H in a cavity of radius 2 and in an electric field of 0.6: a moment bootstrap for the energy, and which identities to add

An electron moves at distance r from a nucleus of charge 1 fixed at the origin. An electric field of 0.6 is parallel to z. A hard wall confines it to r ≤ 2. E is the ground-state energy. In atomic units
  H = −∇²/2 + V, with V = 3z/5 − 1/r.
A large variational calculation gives E ≈ −0.18650 (computed). The task is to prove a lower bound without a basis set.

The configurations are |z| ≤ r with r ≤ 2. The lowest state is unique and has no nodes, so it is a function of r and z. With Δ = ∇²,
  |∇r|² = 1, |∇z|² = 1, ∇r·∇z = z/r, Δr = 2/r, Δz = 0.

Let ψ be the lowest state, ⟨X⟩ the mean of X with weight |ψ|², and g = ∇ ln ψ. For any function f, ⟨f(H − E)⟩ = 0, which after integrating by parts reads
  ⟨f|g|²/2 + f(V − E) − Δf/4⟩ = 0.
For any vector field Y, integrating by parts gives
  ⟨Y·g + div Y/2⟩ = 0,
where div(h∇v) = ∇h·∇v + hΔv. Here Y and ∇f must stay bounded near the charges, have no jumps, and grow at most like a power, so that no boundary term is left. The bootstrap keeps a few of these identities, forgets that they come from a wave function, and allows any probability distribution of the configuration and of g that satisfies them. The bound is the lowest energy of any allowed distribution. An identity that this distribution already satisfies can't improve it alone. One that it violates may not either, if other distributions tie with it. To prove a bound, add the identities with multipliers, so that f and Y become sums. Completing the square in g gives
  ⟨f(V − E) − Δf/4 + div Y/2 − |Y|²/(2f)⟩ ≤ 0, provided that f ≥ 0.
So if the function in these brackets is nowhere negative with E₀ in place of E, then (E − E₀)⟨f⟩ ≥ 0, and E ≥ E₀. “Proved” means that this was verified rigorously for all configurations by Bernstein subdivision. Proved bounds are rounded down, and the gaps and their percentages come from the bounds and E as printed. Limits are for ε → 0⁺, and a vanishing probability can still add to a mean that is large there. The distributions are rounded, so they meet even the kept identities only to within about 3% of their terms.

Each round scans a list of 28 simple identities for single additions, taking each f with its matching Y. It also looks for groups, by adding all the identities up to some degree and, if they gain, dropping the least useful in turn. It sets aside additions that gain too little, are numerically doubtful, or would bring more than 6 new identities or 17 in all. Of the rest it keeps the one with the largest estimate of ln(old gap/new gap)/(n + 1), even if another has a better bound. Here n is the number of identities added, and the gap is to the computed E. Any other additions shown are picked afterwards, and only if their bounds are worse and don't nearly tie. The tests on the distributions also come afterwards, and play no part in the choice.

Start with (1) and (2):
  (1) f = 1: ⟨|g|²⟩/2 + 3⟨z⟩/5 − ⟨1/r⟩ − E = 0.
  (2) Y = ∇r: ⟨∇r·g⟩ + ⟨1/r⟩ = 0.
With f = 1 and Y = ∇r, E ≥ −1.7 is proved, which leaves a gap of 1.5 to the computed E.
The allowed distribution with the lowest energy is about this one (computed), which no wave function has:
  probability 1 at r = 2, z = −2 (at the wall, along −z), with g = −∇r
  probability 0.5ε at r = ε, z = 0 (at the origin, at 90° to +z), with g = −∇r

Round 1. Some of the candidate identities, tested on this distribution with E = −1.7:
  (3) f = z: ⟨z|g|²⟩/2 + 3⟨z²⟩/5 − ⟨z/r⟩ − E⟨z⟩ = 0.
    Here the left side is −1.00 + 2.40 + 1.00 − 3.40 ≈ −1.00.
  (4) Y = z∇r: ⟨z∇r·g⟩ + 3⟨z/r⟩/2 = 0.
    Here the left side is 2.00 − 1.50 ≈ 0.50.
  (5) Y = z∇z: ⟨z∇z·g⟩ + 1/2 = 0.
    Here the left side is −2.00 + 0.50 ≈ −1.50.
  (6) Y = ∇z: ⟨∇z·g⟩ = 0.
    Here the left side is 1.00.
Adding identities to those kept so far would give (computed):
  (3) and (4): E ≥ −1.56
  (5): E ≥ −1.38
  (6): E ≥ −1.20
  (4): E ≥ −1.67
Keep (6). With f = 1 and Y = 1.2∇r + 0.75∇z, E ≥ −1.21 is proved, which leaves a gap of 1.0.

Round 2. Some of the candidate identities:
  (7) Y = r³∇r: ⟨r³∇r·g⟩ + 5⟨r²⟩/2 = 0.
  (8) f = r: ⟨r|g|²⟩/2 − ⟨1/r⟩/2 − 1 + 3⟨rz⟩/5 − E⟨r⟩ = 0.
  (9) Y = r∇r: ⟨r∇r·g⟩ + 3/2 = 0.
  (10) f = r³: ⟨r³|g|²⟩/2 − 3⟨r⟩ − ⟨r²⟩ + 3⟨r³z⟩/5 − E⟨r³⟩ = 0.
Adding identities to those kept so far would give (computed):
  (7): E ≥ −0.97
  (8) and (9): E ≥ −1.06
  (4): E ≥ −1.18
  (5): E ≥ −1.17
  (7) and (10): E ≥ −0.83
Keep (7) and (10). With f = 1 − 0.06r³ and Y = (1.002 − 0.01r³)∇r + 0.35∇z, E ≥ −0.85 is proved, which leaves a gap of 0.66.

Round 3. Some of the candidate identities:
  (11) f = rz: ⟨rz|g|²⟩/2 − ⟨z/r⟩ − ⟨z⟩ + 3⟨rz²⟩/5 − E⟨rz⟩ = 0.
  (12) f = r²: ⟨r²|g|²⟩/2 − 3/2 − ⟨r⟩ + 3⟨r²z⟩/5 − E⟨r²⟩ = 0.
  (13) Y = r²∇r: ⟨r²∇r·g⟩ + 2⟨r⟩ = 0.
  (14) Y = rz∇r: ⟨rz∇r·g⟩ + 2⟨z⟩ = 0.
  (15) Y = r∇z: ⟨r∇z·g⟩ + ⟨z/r⟩/2 = 0.
Adding identities to those kept so far would give (computed):
  (8), (11), (12) and (13): E ≥ −0.45
  (4): no gain (meaning under about 1% of what is left to gain)
  (3) and (4): E ≥ −0.76
  (14): no gain
  (15): no gain
Keep (8), (11), (12) and (13). Leaving one of them out would give, for example (computed):
  (8), (11) and (12) alone: E ≥ −0.55
  (8), (11) and (13) alone: E ≥ −0.62
With f = 1 − 1.64r + 1.5r² + 0.03rz − 0.447r³ and Y = (0.22 + 0.6r² − 0.29r³)∇r + 0.168∇z, E ≥ −0.46 is proved, which leaves a gap of 0.27.

Round 4. Some of the candidate identities:
  (16) Y = r²∇z: ⟨r²∇z·g⟩ + ⟨z⟩ = 0.
  (17) Y = r³∇z: ⟨r³∇z·g⟩ + 3⟨rz⟩/2 = 0.
Adding identities to those kept so far would give (computed):
  (4): E ≥ −0.442
  (15): E ≥ −0.442
  (16) and (17): E ≥ −0.384
  (16): E ≥ −0.428
  (17): E ≥ −0.412
  (3) and (4): E ≥ −0.442
Keep (16) and (17). With f = 1 − 1.28r + 1.3r² + 0.016rz − 0.44r³ and Y = (0.421 + 0.7r² − 0.37r³)∇r + (0.211 + 0.15r² − 0.1r³)∇z, E ≥ −0.391 is proved, which leaves a gap of 0.20.
One more round was tried, but did not end in a better proved bound.

With 11 identities, the gap is 14% of the first one.